Certified correlations of the spin-½ Heisenberg chain of linked three-pointed stars

Each cell n ∈ ℤ has spins aₙ, bₙ, cₙ and dₙ of length ½ (ħ = 1), and

H = Σₙ [aₙ·bₙ + bₙ·cₙ + bₙ·dₙ + 0.75 dₙ·aₙ₊₁].

Bound the mean of O = bₙ·cₙ, averaged over n, in every ground state, and then other correlations.

Bounds, including those on probabilities, are rounded outwards (lower ones down, upper ones up). Widths and probabilities come from the printed bounds.

The spectrum of O runs from −0.75 to 0.25. A matrix-product state of bond dimension χ = 48 has energy at most U = −1.5851 per cell. A ground state of H is a trial state for H + tΣₙO, so if that operator's energy is at least L(t), then t⟨O⟩ ≥ L(t) − U.

For t = 0.5, that operator is the sum of the translates of

K = 0.75 a₁·b₁ + 0.25 a₂·b₂ + 1.5 b₁·c₁ + b₁·d₁ + 0.75 d₁·a₂.

The sectors of K begin at −1.860 for total spin 0, −1.9101 for 1, −1.200 for 2 and 1.0625 for 3. So ⟨O⟩ ≥ (−1.911 + 1.5851)/0.5 ≥ −0.652.

For t = −0.5, take

K = 0.6 a₁·b₁ + 0.4 a₂·b₂ + 0.5 b₁·c₁ + b₁·d₁ + 0.75 d₁·a₂.

The sectors of K begin at −1.244 for total spin 0, −1.390 for 1, −0.784 for 2 and 0.8125 for 3. So ⟨O⟩ ≤ (−1.390 + 1.5851)/(−0.5) ≤ −0.390.

Averaged over translations, any state's density matrix on the consecutive sites a₁, b₁, c₁, d₁, a₂, b₂, c₂, d₂, a₃, b₃, c₃ (written a₁…c₃) has equal marginals on its first and last seven spins. Minimizing the energy over all such matrices, at round values of t picked with hindsight from the optimization below, gives:

t | L(t) | ⟨O⟩
−0.2 | −1.4806 | ≤ −0.522
−0.1 | −1.5327 | ≤ −0.524
−0.05 | −1.5599 | ≤ −0.504
0.1 | −1.6453 | ≥ −0.602
0.2 | −1.7048 | ≥ −0.599
0.5 | −1.893 | ≥ −0.616

With t optimized for each side, and shown rounded, the interval closes as follows. Each row rests on separate certificates, which are not printed. Widths are fractions of the operator's spectral range.

best cluster tried of each length, by L(0) | L(0) | best t (lower, upper) | ⟨O⟩ | width | time
a₁…a₂ | −1.685 | 1.3, −0.635 | −0.675 to −0.169 | 51% | 0.3 s
a₁…b₂ | −1.615 | 0.654, −0.3857 | −0.647 to −0.398 | 25% | 0.09 s
a₁…c₂ | −1.605 | 0.50, −0.317 | −0.636 to −0.438 | 20% | 0.09 s
a₁…d₂ | −1.605 | 0.50, −0.318 | −0.636 to −0.438 | 20% | 0.1 s
c₁…c₃ | −1.5919 | 0.275, −0.1959 | −0.614 to −0.496 | 12% | 0.3 s
c₁…d₃ | −1.5890 | 0.20, −0.16 | −0.604 to −0.517 | 8.7% | 1 s
a₁…c₃ | −1.5878 | 0.163, −0.136 | −0.598 to −0.526 | 7.2% | 4 s

Without any U, a₁…c₃ allows −0.75 to 0.25; with U = −0.937 (χ = 1), −0.75 to 0.235; with U = −1.51 (χ = 2), −0.708 to −0.324; with U = −1.5759 (χ = 4), −0.632 to −0.480.

The same method bounds other means. The last two columns, from the density matrix that gives L(0) and from the trial state, are uncertified.

operator | spectral range | proved on a₁…c₃ | width | at L(0) | trial state
aₙ·bₙ | 1 | −0.339 to −0.256 | 8.3% | −0.298 | −0.292
bₙ·cₙ | 1 | −0.598 to −0.526 | 7.2% | −0.564 | −0.569
dₙ·aₙ₊₁ | 1 | −0.605 to −0.538 | 6.7% | −0.573 | −0.577
cₙ·dₙ | 1 | 0.183 to 0.221 | 3.8% | 0.204 | 0.201
cₙ·aₙ₊₁ | 1 | −0.284 to −0.199 | 8.5% | −0.241 | −0.238
dₙ·bₙ₊₁ | 1 | 0.158 to 0.198 | 4.0% | 0.179 | 0.174
aₙ·dₙ | 1 | 0.094 to 0.161 | 6.7% | 0.129 | 0.117
cₙ·bₙ₊₁ | 1 | 0.083 to 0.146 | 6.3% | 0.117 | 0.101
aₙ·aₙ₊₁ | 1 | −0.164 to −0.081 | 8.3% | −0.123 | −0.108

These averages over n have consequences. The spins aₙ and bₙ are entangled for at least some n, as −0.256 < −0.25, the limit for separable states, and form a singlet with mean probability 50.6 to 58.9%. The spins bₙ and cₙ are entangled for at least some n, as −0.526 < −0.25, and form a singlet with mean probability 77.6 to 84.8%. The spins dₙ and aₙ₊₁ are entangled for at least some n, as −0.538 < −0.25, and form a singlet with mean probability 78.8 to 85.5%.